Bounds on the spin states of a linear trimer of face-sharing t₂g ions with 13 electrons

The cluster has nine orbitals and 13 electrons, with model parameters in eV:
- ions A, B and C: orbitals a, e and e′ at ε = 0; U = 3, J = 0.7
Each atom has Σ εᵢnᵢ + U Σ nᵢ↑nᵢ↓, plus Kanamori's (U − 5J/2)nᵢnⱼ − 2J Sᵢ·Sⱼ + J(c†ᵢ↑c†ᵢ↓cⱼ↓cⱼ↑ + h.c.) for each pair of its orbitals. The hopping −t Σσ (c†ᵢσ cⱼσ + h.c.) has t = 0.8 for A(a)–B(a) and B(a)–C(a); t = −0.2 for A(e)–B(e), A(e′)–B(e′), B(e)–C(e) and B(e′)–C(e′).

E(S) is this finite model's lowest energy with total spin S, measured from 33.8 eV, the rounded minimum without hopping. Which spin is lowest, and how much of the Hilbert space does a proof need?

Bounds are rounded outwards (lower ones down, upper ones up). Unless stated otherwise, differences and percentages come from the printed numbers.

Write n(s) for an atom with n electrons and spin s. The atomic multiplets used below are
- A, B and C: 3(3/2) at 2.7; 3(1/2) at 4.8 and 6.2; 4(1) at 8.9; 4(0) at 10.3; 5(1/2) at 16; 6(0) at 24

Sort the states of spin S into classes by the multiplet on each atom, merging classes that differ by a symmetry of the bond pattern. If a state's parts have lengths xₖ, then ⟨H⟩ ≥ Σ fₖxₖ² − 2Σ τₖₗxₖxₗ, where fₖ is class k's atomic energy and τₖₗ, for l < k, is the norm of the hopping between two classes. So this comparison matrix's lowest eigenvalue bounds E(S) from below. H also conserves the parity of the electron count in each of {A(a), B(a), C(a)}, {A(e), B(e), C(e)} and {A(e′), B(e′), C(e′)}, so each parity sector can have its own matrix, and E(S) is at least the least of their bounds. Numerically a lowest state lies in (even, odd, even) for S = 1/2, 3/2 and 5/2. There the matrix has 53 classes for S = 1/2, 29 classes for S = 3/2 and seven classes for S = 5/2, of which the table lists the main ones.

class | A B C | f | τ to earlier rows, S = 1/2 | τ to earlier rows, S = 3/2 | τ to earlier rows, S = 5/2 | x² at the bound, S = 1/2 | true weight
1 | 4(1) 5(1/2) 4(1) | 0 | – | – | – | 0.127 | 0.339
2 | 5(1/2) 4(1) 4(1) | 0 | 1.05 to 1 | 1.13 to 1 | 1.21 to 1 | 0.315 | 0.415
3 | 5(1/2) 3(3/2) 5(1/2) | 0.9 | 0.503 to 2 | 0.843 to 2 | 0.872 to 2 | 0.023 | 0.012
4 | 5(1/2) 5(1/2) 3(3/2) | 0.9 | 0.476 to 2 | 0.825 to 2 | 0.825 to 2 | 0.031 | 0.032
5 | 4(1) 5(1/2) 4(0) | 1.4 | 0.825 to 2 | 0.825 to 2 | no such state | 0.063 | 0.009
6 | 5(1/2) 4(0) 4(1) | 1.4 | 0.868 to 1, 0.789 to 4, 0.572 to 5 | 0.962 to 1, 0.789 to 4, 0.572 to 5 | no such state | 0.076 | 0.060
7 | 5(1/2) 4(1) 4(0) | 1.4 | 1.05 to 3, 0.445 to 5 | 0.842 to 3, 0.890 to 5 | no such state | 0.046 | 0.010
8 | 4(1) 6(0) 3(3/2) | 1.8 | 0.856 to 1, 0.825 to 4 | 0.864 to 1, 0.825 to 4 | 0.872 to 1, 0.825 to 4 | 0.008 | 0.025
9 | 6(0) 3(3/2) 4(1) | 1.8 | 0.849 to 2 | 0.849 to 2 | 0.849 to 2 | 0.016 | 0.012
10 | 5(1/2) 4(0) 4(0) | 2.8 | 0.825 to 5 | no such state | no such state | 0.029 | 0.003
11 | 5(1/2) 3(1/2) 5(1/2) | 3 | 0.988 to 2, 0.836 to 6, 0.672 to 7, 1.08 to 10 | 0.843 to 2, 0.854 to 6, 0.774 to 7 | no such state | 0.044 | 0.029
12 | 5(1/2) 5(1/2) 3(1/2) | 3 | 0.825 to 2, 0.572 to 6, 0.825 to 7, 0.935 to 10 | 0.674 to 2, 0.572 to 6, 0.825 to 7 | no such state | 0.051 | 0.014
13 | 5(1/2) 3(1/2) 5(1/2) | 4.4 | 1.00 to 2, 0.528 to 6, 0.582 to 7, 0.686 to 10 | 0.854 to 2, 0.607 to 6, 0.671 to 7 | no such state | 0.028 | 0.014
14 | 5(1/2) 5(1/2) 3(1/2) | 4.4 | 0.771 to 2, 0.476 to 6, 0.476 to 7, 0.591 to 10 | 0.629 to 2, 0.476 to 6, 0.476 to 7 | no such state | 0.024 | 0.007
the rest | … | … | … | … | … | 0.119 | 0.019

With their entries unrounded, the whole matrices' lowest eigenvalues are at least −3.119, −3.021 and −1.812. Next, keep all states below a cut in f. Alone they give an upper bound. Keeping their coupling to the rest, whose own block is replaced by floors from its comparison matrix, gives a lower bound. For S = 1/2 the cuts keep 189, 702, 1572 and 1863 of 1890 states. The last row is a verified diagonalization, and the others took 24 s in all.

method | E(1/2) | E(3/2) | E(5/2)
classes by charge alone | ≥ −3.019 | ≥ −2.906 | ≥ −1.999
classes by multiplet | ≥ −3.331 | ≥ −3.275 | ≥ −1.999
classes by multiplet and parity | ≥ −3.119 | ≥ −3.021 | ≥ −1.812
cut at 1 eV | [−2.910, −1.068] | [−2.395, −1.179] | [−1.410, −1.288]
cut at 3 eV | [−1.976, −1.285] | [−1.793, −1.347] | [−1.410, −1.409]
cut at 6 eV | [−1.645, −1.620] | [−1.611, −1.592] | [−1.410, −1.409]
cut at 10 eV | [−1.640, −1.639] | [−1.611, −1.610] | [−1.410, −1.409]
all states | [−1.6395, −1.6394] | [−1.6101, −1.6100] | [−1.4093, −1.4092]

For S = 1/2 the multiplet bound in the sector shown misses the last row's upper end by 1.4796 eV, or 90% of |E(1/2)|, which measures the gain from hopping. Making the true state's couplings between classes all negative accounts for 0.3% of the unrounded slack; that part is interference around loops of classes. Finer classes needn't help: for S = 1/2 and 3/2, splitting the charge classes by multiplet lowers the bound. The ground state is a doublet, and the quartet is 29.3 to 29.5 meV higher. Given its upper bound, the rows down to the cut at 6 eV already exclude the other spins shown.

With every hopping scaled, the bound by multiplet and parity and a numerical eigenvector give these brackets.

factor | E(1/2) | E(3/2) | E(5/2) | width/|E(1/2)|
0.25 | [−0.400, −0.300] | [−0.442, −0.311] | [−0.366, −0.318] | 33%
0.5 | [−1.089, −0.676] | [−1.159, −0.680] | [−0.813, −0.663] | 61%
1.5 | [−5.564, −2.801] | [−5.103, −2.747] | [−2.864, −2.195] | 99%
2 | [−8.167, −4.074] | [−7.266, −3.994] | [−3.936, −3.004] | 100%